The lowest energy per electron in the attractive Hubbard model on the simple cubic lattice

Spin-½ electrons move on an infinite three-dimensional lattice. The bond vectors, in the lattice basis, are (1,0,0), (0,1,0), (0,0,1). Each site has six bonds.

  H = −Σ_bonds t T_ij + Σ_sites U d_i,

with T_ij = Σ_σ (c†_iσ c_jσ + h.c.), n_i = n_i↑ + n_i↓ and d_i = n_i↑ n_i↓. Here t = 1 and U = −1. What is the least x = x_c for which H + xN ≥ 0 at every electron number N? Then −x_c is the infimum of the energy per electron.

Bounds are rounded outwards (lower ones down, upper ones up), and Lanczos's values of Δ up; a tiny safety margin can shift even round values. Percentages come from the printed bounds.

A lower bound on x_c. A pair of energy Δ shows that x_c ≥ −Δ/2. The one-electron band is ε = −2 cos k₁ − 2 cos k₂ − 2 cos k₃. Apply c†_i↑ c†_i↓, summed over the cells R with phase exp(ik·R) at k = (0, 0, 0), to the empty lattice. Lanczos's recursion from this state has the diagonal elements −1, 0, 0, 0, 0 and squared couplings 24, 36, 340/9, 308/9. Two vectors give Δ = −0.5 − √(0.25 + 24) ≤ −5.4244, and further ones −7.9652, −9.4476 and −10.2214.
A larger basis has every configuration, up to translation, that H reaches in a few steps from a pair within one site. With 129 of them, the lowest Δ is about −10.291 at k = (0, 0, 0), −9.303 at (0, 0, π/2), −7.330 at (0, 0, π), −6.278 at (0, π, π/2), −4.062 at (0, π, π), −5.178 at (2π/3, 2π/3, 2π/3) and −1.000 at (π, π, π). At k = (0, 0, 0) the proved bounds are:
steps | configurations | x_c is at least
1 | 7 | 2.7122
2 | 25 | 3.9826
3 | 63 | 4.7308
4 | 129 | 5.1456
6 | 377 | 5.5443
8 | 833 | 5.7190
One electron at k = (0, 0, 0) has energy at most −6.0000, so x_c ≥ 6, which is better.

An upper bound. Spread the terms of one cell of H + xN over equivalent places in a cluster operator h. The whole is then a positive sum of symmetric copies of h, so if the empty state is lowest in each, it is an exact ground state. The table has the least x for which this was proved, with each type of term's total shared equally and with the shares optimized. Sites are named by position, so 100 is the site at (1,0,0).
row | sites | bonds | equal weights | optimized | excess over 6 | seconds
(a) | 000 001 | 1 | 6.256 | 6.256 | 4.3% | <0.1
(b) | 000 001 010 | 2 | 6.558 | 6.173 | 2.9% | <0.1
(c) | 000 001 010 011 | 4 | 6.132 | 6.132 | 2.2% | <0.1
(d) | 000 001 010 100 | 3 | 7.101 | 6.132 | 2.2% | <0.1
(e) | 000 001 010 011 100 | 5 | 6.529 | 6.107 | 1.8% | 0.1
(f) | 001 010 011 012 021 | 4 | 7.662 | 6.106 | 1.8% | <0.1
(g) | 000 001 010 011 100 101 | 7 | 6.308 | 6.090 | 1.5% | 0.3
(h) | 001 010 011 012 021 111 | 5 | 8.206 | 6.089 | 1.5% | 0.2
(i) | 000 001 010 011 100 101 110 | 9 | 6.258 | 6.077 | 1.3% | 0.7
(j) | 011 101 110 111 112 121 211 | 6 | 8.724 | 6.077 | 1.3% | 0.6
(k) | 000 001 010 011 100 101 110 111 | 12 | 6.068 | 6.068 | 1.1% | 2
(l) | 011 012 101 110 111 112 121 211 | 8 | 7.963 | 6.067 | 1.1% | 4

Row (a), with sites numbered from 1 as listed, has bonds 12. At x = 6.26, take
  h = −3 T_12 − (d_1 + d_2)/2 + 6.26(n_1 + n_2)/2.
With 1, 2, … electrons the lowest levels are all positive: about 0.13, 0.005, 5.89, 11.52. So x_c ≤ 6.26. The table's 6.256 has a separate certificate, not shown, with less rounded coefficients.

Row (b) has bonds 12 13. At x = 6.18, take
  h = −3(T_12 + T_13)/2 − 0.673 d_1 − 0.327(d_2 + d_3)/2 + 3.175 n_1 + 3.005(n_2 + n_3)/2.
The levels are all positive: about 0.06, 0.005, 1.45, 2.82, 7.24, 11.36. So x_c ≤ 6.18. The table's 6.173 has a separate certificate.

Row (c) has bonds 12 13 24 34. At x = 6.14, take
  h = −3(T_12 + T_13 + T_24 + T_34)/4 − (d_1 + d_2 + d_3 + d_4)/4 + 6.14(n_1 + n_2 + n_3 + n_4)/4.
The levels are all positive: about 0.04, 0.004, 1.48, 2.82, 4.30, 5.64, 8.50, 11.28. So x_c ≤ 6.14. The table's 6.132 has a separate certificate.

Row (e) has bonds 12 13 15 24 34. At x = 6.11, take
  h = −1.824(T_12 + T_13)/2 − 0.59 T_15 − 0.586(T_24 + T_34)/2 − 0.476 d_1 − 0.398(d_2 + d_3)/2 − 0.06 d_4 − 0.066 d_5 + 2.494 n_1 + 2.454(n_2 + n_3)/2 + 0.579 n_4 + 0.583 n_5.
The levels are all positive: about 0.02, 0.002, 0.47, 0.91, 1.84, 2.73, 3.89, 4.95, 8.20, 11.22. So x_c ≤ 6.11. The table's 6.107 has a separate certificate.

Result: 6 ≤ x_c ≤ 6.067. So no larger complex can lie more than 0.067 per electron below the best of the trial states. The upper bound comes from row (l), by a separate certificate that is not shown.